Freezing one spin at a time: a lower bound for a seven-site cluster with nine bonds in the attractive Hubbard model

The seven sites have one orbital each, and the nine bonds are 1–2–3–4–5, 1–5, 1–6, 1–7, 3–7 and 4–6. The Hamiltonian is H = −t Σ hᵢⱼ + U Σ nᵢ↑nᵢ↓, where hᵢⱼ = Σσ (c†ᵢσ cⱼσ + h.c.) hops along a bond. Here t = −1 and U = −4, so energies are in units of |t|.

We bound E₀, the lowest energy of this finite lattice model with four electrons, from below using only 7×7 matrices.

Bounds are rounded outwards (lower ones down, upper ones up), unless marked “about”. Gaps and percentages come from the printed numbers.

The one-electron levels are −2.323, −2, 0 (twice), 0.642, 1 and 2.681, so four free electrons close a shell below a gap of 2.000. Minimizing the one-body part and the interaction separately gives about −16.65. From above, the best determinant found gives −11.439 and a Lanczos vector of spin 0 over 441 determinants gives E₀ ≤ −12.333, a correlation energy of 0.894.

Every multiplet has a state with two electrons of each spin. Write H = H↑ + H↓, where H↑ has the up spins' one-body terms and half of the interaction. The down electrons don't move in H↑ (a Falicov–Kimball model), so its minimum is found by freezing them on two sites, lowering those by 2, and filling the lowest two levels. H↓ has the same minimum. There are 21 patterns, in 7 symmetry classes, and all were bounded in interval arithmetic in <0.01 s. A bond is cut if just one of its ends holds a frozen electron.

frozen on | equivalent patterns | bonds cut | moving electrons there | energy ≥
{1, 3} | 2 | 7 | 1.34 | −6.4156
{3, 4} | 1 | 4 | 1.18 | −6.2429
{2, 4} | 4 | 5 | 1.26 | −6.1475
{1, 2} | 4 | 4 | 1.14 | −6.0120
{2, 3} | 4 | 3 | 1.05 | −5.9436
{2, 5} | 4 | 4 | 1.24 | −5.9209
{5, 6} | 2 | 4 | 0.68 | −5.4439

With {1, 3} frozen, the filled levels are −3.498 and −2.918, and the next is −0.473. No pattern cuts more than its seven bonds. Before rounding, the filled levels add up to the table's first energy, so E₀ ≥ 2×(−6.4156) = −12.8312. That closes 88% of the distance from −16.65 to the upper bound and leaves 56% of the correlation energy.

Nothing yet makes the frozen and the moving electrons share one density, as the two spins do at Sᶻ = 0 in any multiplet. Adding Σ wᵢ(nᵢ↑ − nᵢ↓) to H↑ and subtracting it from H↓ leaves H unchanged, and keeps the halves mirror images. A moving electron now pays wᵢ and a frozen one −wᵢ. The table gives mean densities per spin and site for the pattern above, each rounded on its own, and tuned values of w, with w₁ = 0.

equivalent sites | frozen | moving | trial state | w
1 | 1 | 0.65 | 0.47 | 0
2, 5, 6, 7 | 0 | 0.12 | 0.17 | 0.46
3, 4 | 1/2 | 0.44 | 0.42 | 0.05

lowest patterns now | bonds cut | filled levels' sum ≥ | Σw over the pattern | energy ≥
{1, 3} | 7 | −6.1682 | 0.05 | −6.2182
{2, 5} | 4 | −5.2974 | 0.92 | −6.2174
{2, 4} | 5 | −5.7070 | 0.51 | −6.2170
{1, 2} | 4 | −5.5919 | 0.46 | −6.0519
{2, 3} | 3 | −5.5305 | 0.51 | −6.0405
{3, 4} | 4 | −5.9323 | 0.1 | −6.0323

So E₀ ≥ 2×(−6.2182) = −12.4364, and the gap shrinks by 79%, to 12% of the correlation energy. For other U and electron numbers N the same steps give:

U | N | a lowest pattern at w = 0 | bonds cut | E₀ ≥ | with tuned w | E₀ ≤ (determinant)
0.5 | 4 | {2, 5} | 4 | −8.449 | −8.356 | −8.338
2 | 4 | {2, 5} | 4 | −8.002 | −7.656 | −7.428
4 | 4 | {2, 5} | 4 | −7.628 | −7.043 | −6.239
8 | 4 | {2, 5} | 4 | −7.233 | −6.444 | −4.900
16 | 4 | {2, 5} | 4 | −6.918 | −6.040 | −4.323
−4 | 2 | {1} | 4 | −6.745 | −6.336 | −5.972
−4 | 6 | {3, 5, 6} | 7 | −16.940 | −16.826 | −15.474
−4 | 8 | {2, 5, 6, 7} | 8 | −21.124 | −20.585 | −19.651
−4 | 10 | {2, 3, 5, 6, 7} | 7 | −24.236 | −23.934 | −23.099